Euler–Rayleigh sums for a confined well in three dimensions

(a) A particle in three dimensions is kept in r < 1, with ψ = 0 at r = 1. It has H = p² − λv, with ħ = 1 and v = 1/r. Enclose the coupling λ₁ above which it has a negative level. Also bound the next such coupling λ₂ with the same symmetry.
(b) Enclose the coupling λ₁ above which it has a negative level with angular momentum ℓ = 2. The rest is as in (a).
(c) Enclose the coupling λ₁ above which it has a negative level with angular momentum ℓ = 3. The rest is as in (a).

Bounds are rounded outwards (lower ones down, upper ones up). Gaps and percentages come from the rounded numbers as printed.

(a) The lowest state f is radial. Here ∇²f = f″ + 2f′/r, with weight r². The wall sets f(1) = 0. The regular solution of −∇²f = λvf is Σ(−λ)ᵏfₖ, with f₀ = 1, and each rⁿ in vfₖ puts rⁿ⁺²/((n + 2)(n + 3)) into fₖ₊₁. With cₖ = fₖ(1), Σ(−λ)ᵏcₖ is entire of order ½ and equals Π(1 − λ/λⱼ). Newton's identities give sₖ = Σλⱼ⁻ᵏ, and sₖ^(−1/k) < λ₁ < sₖ₋₁/sₖ.

Order 1:
  f₁ = r/2
  c₁ = 1/2
  s₁ = c₁ = 1/2
so λ₁ ≥ 2.

Order 2:
  f₂ = r²/12
  c₂ = 1/12
  s₂ = c₁s₁ − 2c₂ = 1/4 − 1/6 = 1/12
so λ₁ ≥ 3.46 and λ₁ ≤ 6.

Order 3:
  f₃ = r³/144
  c₃ = 1/144
  s₃ = c₁s₂ − c₂s₁ + 3c₃ = 1/24 − 1/24 + 1/48 = 1/48
so λ₁ ≥ 3.634 and λ₁ ≤ 4.

Order 4:
  f₄ = r⁴/2880
  c₄ = 1/2880
  s₄ = c₁s₃ − c₂s₂ + c₃s₁ − 4c₄ = 1/96 − 1/144 + 1/288 − 1/720 = 1/180
so λ₁ ≥ 3.6628 and λ₁ ≤ 3.75.

Order 5:
  f₅ = r⁵/86400
  c₅ = 1/86400
  s₅ = c₁s₄ − c₂s₃ + c₃s₂ − c₄s₁ + 5c₅ = 1/360 − 1/576 + 1/1728 − 1/5760 + 1/17280 = 13/8640
so λ₁ ≥ 3.6687 and λ₁ ≤ 3.6924.

So 3.6687 ≤ λ₁ ≤ 3.6924, a gap of 0.65% of λ₁ itself. Numerically (uncertified) λ₁ ≈ 3.67049. On the same scale the lower bounds 2.0000, 3.4600, 3.6340, 3.6628 and 3.6687 miss it by 46%, 5.7%, 0.99%, 0.21% and 0.049%, and the upper bounds 6.0000, 4.0000, 3.7500 and 3.6924 by 63%, 9.0%, 2.2% and 0.60%.

Removing the first term from s₃, which works best, gives λ₂ ≥ (1/48 − 1/3.6924³)^(−1/3) ≥ 10.1, against about 12.3 (uncertified).

(b) Writing ψ = r²Yf(r), with Y a spherical harmonic, makes f a radial function in 7 dimensions, with ∇²f = f″ + 6f′/r and weight r⁶. The regular solution of −∇²f = λvf is Σ(−λ)ᵏfₖ, with f₀ = 1, and each rⁿ in vfₖ puts rⁿ⁺²/((n + 2)(n + 7)) into fₖ₊₁.

Order 1:
  f₁ = r/6
  c₁ = 1/6
  s₁ = c₁ = 1/6
so λ₁ ≥ 6.

Order 2:
  f₂ = r²/84
  c₂ = 1/84
  s₂ = c₁s₁ − 2c₂ = 1/36 − 1/42 = 1/252
so λ₁ ≥ 15.8 and λ₁ ≤ 42.

Order 3:
  f₃ = r³/2016
  c₃ = 1/2016
  s₃ = c₁s₂ − c₂s₁ + 3c₃ = 1/1512 − 1/504 + 1/672 = 1/6048
so λ₁ ≥ 18.2 and λ₁ ≤ 24.

Order 4:
  f₄ = r⁴/72576
  c₄ = 1/72576
  s₄ = c₁s₃ − c₂s₂ + c₃s₁ − 4c₄ = 1/36288 − 1/21168 + 1/12096 − 1/18144 = 1/127008
so λ₁ ≥ 18.87 and λ₁ ≤ 21.

Order 5:
  f₅ = r⁵/3628800
  c₅ = 1/3628800
  s₅ = c₁s₄ − c₂s₃ + c₃s₂ − c₄s₁ + 5c₅ = 1/762048 − 1/508032 + 1/508032 − 1/435456 + 1/725760 = 1/2540160
so λ₁ ≥ 19.09 and λ₁ ≤ 20.

So 19.09 ≤ λ₁ ≤ 20.00, a gap of 4.7% of λ₁ itself. Numerically (uncertified) λ₁ ≈ 19.235. On the same scale the lower bounds 6.00, 15.80, 18.20, 18.87 and 19.09 miss it by 69%, 18%, 5.4%, 1.9% and 0.75%, and the upper bounds 42.00, 24.00, 21.00 and 20.00 by 118%, 25%, 9.2% and 4.0%.

Removing the first term from s₃, which works best, gives λ₂ ≥ (1/6048 − 1/20³)^(−1/3) ≥ 29.1, against about 38.1 (uncertified).

(c) Writing ψ = r³Yf(r), with Y a spherical harmonic, makes f a radial function in 9 dimensions, with ∇²f = f″ + 8f′/r and weight r⁸. The regular solution of −∇²f = λvf is Σ(−λ)ᵏfₖ, with f₀ = 1, and each rⁿ in vfₖ puts rⁿ⁺²/((n + 2)(n + 9)) into fₖ₊₁.

Order 1:
  f₁ = r/8
  c₁ = 1/8
  s₁ = c₁ = 1/8
so λ₁ ≥ 8.

Order 2:
  f₂ = r²/144
  c₂ = 1/144
  s₂ = c₁s₁ − 2c₂ = 1/64 − 1/72 = 1/576
so λ₁ ≥ 24 and λ₁ ≤ 72.

Order 3:
  f₃ = r³/4320
  c₃ = 1/4320
  s₃ = c₁s₂ − c₂s₁ + 3c₃ = 1/4608 − 1/1152 + 1/1440 = 1/23040
so λ₁ ≥ 28.4 and λ₁ ≤ 40.

Order 4:
  f₄ = r⁴/190080
  c₄ = 1/190080
  s₄ = c₁s₃ − c₂s₂ + c₃s₁ − 4c₄ = 1/184320 − 1/82944 + 1/34560 − 1/47520 = 23/18247680
so λ₁ ≥ 29.84 and λ₁ ≤ 34.44.

Order 5:
  f₅ = r⁵/11404800
  c₅ = 1/11404800
  s₅ = c₁s₄ − c₂s₃ + c₃s₂ − c₄s₁ + 5c₅ = 23/145981440 − 1/3317760 + 1/2488320 − 1/1520640 + 1/2280960 = 17/437944320
so λ₁ ≥ 30.35 and λ₁ ≤ 32.48.

So 30.35 ≤ λ₁ ≤ 32.48, a gap of 6.9% of λ₁ itself. Numerically (uncertified) λ₁ ≈ 30.727. On the same scale the lower bounds 8.00, 24.00, 28.40, 29.84 and 30.35 miss it by 74%, 22%, 7.6%, 2.9% and 1.2%, and the upper bounds 72.00, 40.00, 34.44 and 32.48 by 134%, 30%, 12% and 5.7%.

Removing the first term from s₃, which works best, gives λ₂ ≥ (1/23040 − 1/32.48³)^(−1/3) ≥ 41.2, against about 54.9 (uncertified).